The lowest S level of three bosons on a centre of charge 18, by projecting the repulsion

Three identical spinless bosons of unit mass and charge −1 move around a fixed charge Z = 18. In the continuum and in atomic units, H = Σᵢ(pᵢ²/2 − 18/rᵢ) + Σᵢ<ⱼ 1/rᵢⱼ. The sector S has L = 0 and even parity, with multiplets at E₁ ≤ E₂ ≤ …. Enclose E₁.

Bounds and ranges are rounded outwards (lower ends down, upper ends up), with the blocks' levels rounded down. The shares kept and each step's gap come from the printed numbers.

Without repulsion the orbitals lie at −162/n², and S begins with 1s³ at −486; 1s²2s at −364.5. So E₁ ≥ −486. As Z → ∞ the lowest level becomes 1s³. The hydrogenic Slater integrals of 1s³, in units of Z, are F⁰ = 5/8 for 1s².

For a projector P on pair functions, Cauchy–Schwarz gives 1/r₁₂ ≥ P(P r₁₂ P)⁻¹P (Bazley). With a single function this replaces ⟨1/r₁₂⟩ by 1/⟨r₁₂⟩. At Z = 18 the three pairs of 1s³ S are:
pair | number | ⟨1/r₁₂⟩ | ⟨r₁₂⟩ | share kept
1s² S | 3 | F⁰ = 11.25 | 0.1215 | 73%
Summed over pairs, that keeps 24.7 of a repulsion of 33.8.

Let P cover all pairs from 1s, so that a boson outside this set feels no repulsion. Lower all omitted orbitals of each l to the first of them, written for instance ≥2s (Fox). This comparison Hamiltonian splits into blocks. The inner block, with all three in the set, has one state, at −461.315. The others have infinitely degenerate levels. Here are the lowest few, one for each symmetry of the core, which is named by its largest component:
1s² S + ≥2s: −315.772 − 162/4 ≥ −356.272
1s + ≥2s, ≥2s: −162.000 − 162/4 − 162/4 ≥ −243.000
No such block undercuts −461.315, so E₁ ≥ −461.315.

Next we add hydrogenic shells or compact orbitals r^(l+j) exp(−36r), j = 0, 1, …, whose one-boson levels are also replaced by lower bounds. Compact (1,1) means one s and one p in all. At each step E₁ lies above the lesser of the two block columns, and below full CI in the same orbitals, all verified in interval arithmetic. Gaps are relative to 32.948, the best CI energy's rise above −486, and times leave out the integrals and the other moves.
step | added | states | inner block's lowest level | lowest other block | CI | gap | seconds | other moves tried, and their gaps
1 | 1s | 1 | −461.315 | S + ≥2s at −356.272 | −452.249 | 28% | 0.03 | –
2 | compact (1,1) | 6 | −455.632 | S + ≥2s at −354.224 | −452.562 | 9.3% | 0.01 | 2s: 24%
3 | compact (2,2,1) | 26 | −454.243 | S + ≥2s at −353.797 | −452.912 | 4.0% | 0.02 | 2s: 7.9%
4 | compact (3,3,2,1) | 84 | −453.839 | S + ≥2s at −353.676 | −453.020 | 2.5% | 0.03 | 2s: 3.7%; 2p: 4.0%
5 | compact (5,4,3,2) | 243 | −453.659 | S + ≥2s at −353.617 | −453.049 | 1.9% | 0.08 | 2s: 2.4%; 2p: 2.5%
6 | compact (7,6,5,4,3) | 1033 | −453.471 | S + ≥2s at −353.552 | −453.052 | 1.3% | 0.2 | 2s: 1.8%; 2p: 1.8%
7 | 2p | 1156 | −453.470 | S + ≥2s at −353.552 | −453.052 | 1.3% | 0.1 | 2s: 1.3%
Thus −453.470 ≤ E₁ ≤ −453.052, from step 7.

These diagnostics are uncertified, and use unrounded values. The last CI state's repulsion of 32.1 comes mainly from the pair symmetries below. The fourth column is the share that the projection misses in each step's own CI state. The last is how far the lowest inner level, whichever state that then is, falls if this symmetry's repulsion is dropped.
symmetry | pairs | repulsion | missed at steps 1–7 | fall
S | 3.00 | 32.1 | 27%, 6.7%, 3.3%, 2.4%, 1.9%, 1.3%, 1.3% | 32.5
In all 0.42 is missed, 99.98% of it in S pairs, against a last gap of 0.418. Traces aside, the CI state (in brackets, the inner block's) has 3.000 (3.000) s bosons, and in unscreened orbitals it includes 99.6% (99.6%) 1s³.

The S continuum starts at the lowest S level of two bosons, which a separate calculation puts in [−312.91, −312.90]. So E₁ is bound by 140.14 to 140.57. With the inner block's next level in place of its lowest, the lower bound on E₂ first clears −453.052 at step 1, with −356.272, and reaches −353.552 at step 6, which proves E₂ − E₁ ≥ 99.500.

Beyond first order, Δ = E₁ + (3/2)Z² − 1.87500Z lies in [−1.220, −0.802]. Projection and CI at other charges give:
Z = 6 (1s–2s + 25 compact): E₁ in [−43.657, −43.549], Δ in [−0.907, −0.799]
Z = 10 (1s, 2p + 25 compact): E₁ in [−132.261, −132.051], Δ in [−1.011, −0.801]